A moment bootstrap for the Hubbard model with exchange on the two-leg ladder at n = 1

Spin-½ electrons move on an infinite one-dimensional lattice with sites A and B in each cell. Each cell's bonds, with the far end's cell offset in brackets, are of two types:
  α (legs): A–A(1), B–B(1)
  β (rungs): A–B
Each site has three bonds.

  H = Σ_bonds [−t T_ij + J S_i·S_j] + Σ_sites (U/2) q_i²,

with T_ij = Σ_σ (c†_iσ c_jσ + h.c.), q_i = n_i − 1 and S_i the spin at i. Here t = 1, J = 0.5 and U = 8. There is n = 1 electron per site, and e is the ground-state energy per site. Which families of operators raise the lower bound on e most?

Bounds on e are rounded outwards (lower ones down, upper ones up). Gaps and percentages come from the rounded bounds.

For any operators O_a, the matrix ⟨O_a† O_b⟩ is positive semidefinite. The expectation values (moments) of a ground state averaged over the symmetries of H, particle–hole included, obey this. So the least energy of all symmetric moments that do, and that have the given density, is a lower bound, which a sum of squares certifies. Sites are named by position, so B1 is site B of cell 1. The equation of motion
  [c↑(A1), H] = −[c↑(A0) + c↑(B1) + c↑(A2)] + 8(n↓(A1) − ½) c↑(A1) + 0.25([S(A0) + S(B1) + S(A2)]·σ c(A1))↑
suggests which O to try, with σ the Pauli matrices.

Positive density matrices on single bonds, kept throughout, give e ≥ −2.0501. At that optimum the amplitudes g = ⟨c†_i↑ c_j↑⟩ around a site have Σg² = 3 × 0.398² ≈ 0.475, above Pauli's limit ⟨n↑⟩(1 − ⟨n↑⟩) = 0.500 × 0.500 ≈ 0.250. Operators are taken from windows: those of radius 0 to 6, counted in bonds, around the site A0 hold 1, 4, 8, 12, 16, 20 and 24 sites. Taking as O every c_i and c†_i in the largest window gives −1.7098. That optimum has Σg² = 3 × 0.2364² ≈ 0.168. The site is empty, spin up, spin down or doubly occupied with probabilities 0.030, 0.470, 0.470 and 0.030, for which Cauchy–Schwarz allows 0.470(√0.030 + √0.030)² ≈ 0.056, so no state has these moments. Adding b_iσ = (2n_i,−σ − 1)c_iσ gives −1.0964. With windows of radius 0, 1, 2, 3, 5 and 6 this bound is −2.0501, −1.1456, −1.0992, −1.0966, −1.0964 and −1.0964.

Upper bounds come from trial states. Uncorrelated sites, filled at random so as to minimize just the on-site terms, have energy 0. A Hartree–Fock state in a doubled cell (local spins up to 0.46, hardly any net spin) gives e ≤ −0.5292. Matrix-product states of bond dimension 16, 40 and 100 give e ≤ −0.6593, −0.6788 and −0.6795. A gap is the distance from a lower bound to −0.6795, relative to the energy 0.6795 gained over the uncorrelated sites.

Each round now tries every remaining family and keeps the best. One-site operators fill the window of radius 4, and the others that of radius 3, which has 15 bonds. Here a pair i, j is a bond; a triple i, j, k is any three connected sites; l is two bonds from i. Adjoints and all spin components are included. The 4-site ρ is the density matrix of the sites A0 B0 A1 B1. Trials above a size limit were skipped. Each entry is the rise of the rounded lower bound, in percent of the distance 0.4169 from −1.0964 to the upper bound, and 0 stands for anything under 0.05.
family | new moments at first | round 1 | round 2 | round 3 | round 4 | round 5 | round 6
{n_i, n_i², S_i, c†_i c_j} | 132 | 28.9 | 0 | 0 | 0 | 0 | 0
{c_i c_i, c_i c_j} | 52 | 0 | 0 | 0 | 0 | 0 | 0
q_i c_j | 77 | 6.8 | 0.2 | 0.1 | 0.1 | 0.1 | kept
S_i c_j | 102 | 82.8 | kept | kept | kept | kept | kept
c†_i c_j c_j | 76 | 1.1 | 0.1 | 0 | 0.1 | 0.1 | 0.1
{c†_i b_j, b†_i b_j} | 279 | 0.6 | 0 | 0 | 0 | 0 | 0
S_i b_j | 102 | 72.6 | 2.5 | 1.8 | kept | kept | kept
q_i b_j | 77 | 6.4 | 0 | 0.1 | 0 | 0 | 0.3
c†_i c_j c_k | 963 | 43.3 | 3.0 | not tried | not tried | not tried | not tried
q_i q_j c_k | 390 | 0 | 0 | 0 | 0 | not tried | not tried
q_i c_l | 105 | 0.6 | 0.3 | 0.2 | 0.3 | kept | kept
S_i c_l | 146 | 9.5 | 6.6 | kept | kept | kept | kept
4-site ρ | 160 | 37.7 | 2.1 | 0 | 0 | 0 | 0.1
Most of what S_i b_j offered in round 1 is also supplied by S_i c_j. Most of what c†_i c_j c_k offered in round 1 is also supplied by S_i c_j.

In the ladder each row adds to those above it. The last columns are some uncertified means at one optimum. Sums and limits use their unrounded values.
added | moments | largest matrix | seconds for this solve alone | lower bound | gap | q_i² | T_ij on α | S_i·S_j on α | T_ij on β | S_i·S_j on β | Σg² | its Cauchy–Schwarz limit
bonds only | 13 | 4 | <0.1 | −2.0501 | 202% | 0.197 | 1.592 | −0.602 | 1.592 | −0.602 | 0.475 | 0.158
c_i | 23 | 24 | <0.1 | −1.7098 | 152% | 0.059 | 0.946 | −0.705 | 0.946 | −0.705 | 0.168 | 0.056
b_i | 45 | 48 | <0.1 | −1.0964 | 61% | 0.082 | 0.619 | −0.689 | 0.573 | −0.689 | 0.068 | 0.075
S_i c_j | 147 | 78 | 0.2 | −0.7511 | 11% | 0.081 | 0.548 | −0.382 | 0.489 | −0.362 | 0.053 | 0.074
S_i c_l | 366 | 114 | 0.5 | −0.7234 | 6.5% | 0.080 | 0.542 | −0.363 | 0.473 | −0.336 | 0.051 | 0.074
S_i b_j | 630 | 144 | 2 | −0.7160 | 5.4% | 0.079 | 0.527 | −0.365 | 0.474 | −0.347 | 0.049 | 0.073
q_i c_l | 895 | 180 | 4 | −0.7149 | 5.2% | 0.079 | 0.525 | −0.364 | 0.473 | −0.348 | 0.048 | 0.073
q_i c_j | 1103 | 210 | 5 | −0.7144 | 5.1% | 0.079 | 0.523 | −0.364 | 0.473 | −0.349 | 0.048 | 0.073
q_i b_j | 1375 | 240 | 7 | −0.7130 | 4.9% | 0.078 | 0.520 | −0.363 | 0.473 | −0.351 | 0.048 | 0.072
A spin with three neighbours has Σ_j S_i·S_j ≥ −1.25. In the row 'b_i', a site holds a spin with probability 0.918, which allows −1.148, yet the sum is −2.067. The later rows respect this to 0.01.

From the bound −0.7130 after round 6, leaving out c_i costs 0.0260; S_i c_l costs 0.0252; b_i costs 0.0250; S_i c_j costs 0.0110; S_i b_j costs 0.0075; q_i c_l costs 0.0022; q_i c_j costs 0.0019; q_i b_j costs 0.0014.

The gap 0.0335 of the best bound splits among the terms of H by the difference of their uncertified means:
term | coefficient per site | mean in the bound | in the best trial state | part of the gap
q_i² | 4 | 0.0783 | 0.0738 | −0.018
T_ij on α bonds | −1 | 0.5200 | 0.4705 | 0.050
S_i·S_j on α bonds | 0.5 | −0.3632 | −0.3210 | 0.021
T_ij on β bonds | −0.5 | 0.4734 | 0.4938 | −0.010
S_i·S_j on β bonds | 0.25 | −0.3511 | −0.3878 | −0.009

Result: −0.7130 ≤ e ≤ −0.6795, a gap of 4.9%. The best mean-field energy found, −0.5292, is too high by 0.1503 to 0.1838.